A particle in a wavy disc with the harmonics 3, 4 and 6

A hard wall follows (ρ cos t, ρ sin t), with ρ = 1 + 0.05 cos 3t + 0.05 cos 4t − 0.02 cos 6t. Bound the lowest eigenvalue λ of the continuum −∇² inside.

Bounds, including those on the sums u and v, are rounded outwards (lower ones down, upper ones up). Percentages come from the printed bounds.

The area is 1.0027π, so Faber–Krahn gives λ ≥ 5.767. In polar coordinates, these two sums solve −∇²ψ = k²ψ exactly, for k = 2.4 and 2.46:

u = J₀(2.4r) − 0.01 J₁(2.4r) cos θ − 0.01 J₂(2.4r) cos 2θ + 0.31 J₃(2.4r) cos 3θ + 0.96 J₄(2.4r) cos 4θ − 0.2 J₅(2.4r) cos 5θ − 8.3 J₆(2.4r) cos 6θ
v = J₀(2.46r) − 0.03 J₁(2.46r) cos θ + 0.04 J₂(2.46r) cos 2θ + 0.36 J₃(2.46r) cos 3θ + 0.82 J₄(2.46r) cos 4θ − 0.32 J₅(2.46r) cos 5θ − 7 J₆(2.46r) cos 6θ

Along the part of the wall that symmetry doesn't repeat, with each term rounded to four decimals and left out if that gives zero:

t | r | u on the wall | v on the wall
0° | 1.080 | −0.0930 − 0.0047 − 0.0046 + 0.0725 + 0.0798 − 0.0046 − 0.0428 = 0.0026 | −0.1231 − 0.0136 + 0.0186 + 0.0885 + 0.0739 − 0.0082 − 0.0413 = −0.0052
15° | 1.060 | −0.0704 − 0.0047 − 0.0039 + 0.0493 + 0.0376 − 0.0011 = 0.0068 | −0.1008 − 0.0136 + 0.0159 + 0.0603 + 0.0348 − 0.0019 = −0.0053
30° | 0.995 | 0.0088 − 0.0045 − 0.0021 − 0.0303 + 0.0028 + 0.0272 = 0.0019 | −0.0221 − 0.0132 + 0.0088 − 0.0282 + 0.0049 + 0.0263 = −0.0235
45° | 0.915 | 0.1131 − 0.0039 − 0.0354 − 0.0454 + 0.0015 = 0.0299 | 0.0827 − 0.0116 − 0.0436 − 0.0423 + 0.0027 = −0.0121
60° | 0.905 | 0.1260 − 0.0028 + 0.0019 − 0.0488 − 0.0219 − 0.0010 − 0.0160 = 0.0374 | 0.0958 − 0.0083 − 0.0080 − 0.0601 − 0.0204 − 0.0018 − 0.0155 = −0.0183
75° | 0.990 | 0.0155 − 0.0014 + 0.0037 − 0.0424 + 0.0298 − 0.0030 = 0.0022 | −0.0153 − 0.0040 − 0.0151 − 0.0520 + 0.0277 − 0.0054 = −0.0641
90° | 1.070 | −0.0816 + 0.0046 + 0.0774 + 0.0407 = 0.0411 | −0.1118 − 0.0185 + 0.0717 + 0.0393 = −0.0193
105° | 1.060 | −0.0704 + 0.0013 + 0.0039 + 0.0493 + 0.0376 + 0.0041 = 0.0258 | −0.1008 + 0.0036 − 0.0159 + 0.0603 + 0.0348 + 0.0073 = −0.0107
120° | 1.005 | −0.0037 + 0.0026 + 0.0022 + 0.0621 − 0.0314 + 0.0017 − 0.0287 = 0.0048 | −0.0345 + 0.0076 − 0.0088 + 0.0761 − 0.0291 + 0.0030 − 0.0278 = −0.0135
135° | 0.985 | 0.0209 + 0.0037 + 0.0420 − 0.0587 − 0.0021 = 0.0058 | −0.0099 + 0.0109 + 0.0516 − 0.0545 − 0.0038 = −0.0057
150° | 0.995 | 0.0088 + 0.0045 − 0.0021 − 0.0303 − 0.0028 + 0.0272 = 0.0053 | −0.0221 + 0.0132 + 0.0088 − 0.0282 − 0.0049 + 0.0263 = −0.0069
165° | 0.990 | 0.0155 + 0.0051 − 0.0037 − 0.0424 + 0.0298 + 0.0008 = 0.0051 | −0.0153 + 0.0149 + 0.0151 − 0.0520 + 0.0277 + 0.0014 = −0.0082
180° | 0.980 | 0.0277 + 0.0053 − 0.0042 − 0.0587 + 0.0576 + 0.0030 − 0.0250 = 0.0057 | −0.0031 + 0.0155 + 0.0173 − 0.0720 + 0.0535 + 0.0053 − 0.0242 = −0.0077

A fine grid with a bound on the second derivative proves u ≥ 0.0015 and v ≤ −0.0040 on the whole wall. As v(0) = 1, a nodal domain of v lies inside, so λ ≤ 2.46² = 6.0516. If u were negative somewhere inside, that nodal domain would have the level 2.4², and so by Faber–Krahn an area of at least 1.004π. The area 1.0027π is too small. So u is positive, and by Barta λ ≥ 2.4² = 5.76, which falls short of the first bound. Linear programs for the coefficients, which must leave a margin for the gaps in the grid, give:

highest order | lower | upper | gap/upper | time
0 | 4.95 | 7.21 | 31% | 0.2 s
1 | 4.98 | 6.73 | 26% | 0.4 s
2 | 5.16 | 6.67 | 23% | 0.4 s
4 | 5.60 | 6.18 | 9.4% | 0.5 s
7 | 5.79 | 6.00 | 3.5% | 0.7 s
11 | 5.865 | 5.925 | 1.0% | 1.0 s
17 | 5.887 | 5.904 | 0.29% | 1.3 s

The best lower bound, 5.887, beats Faber–Krahn by 2.1%.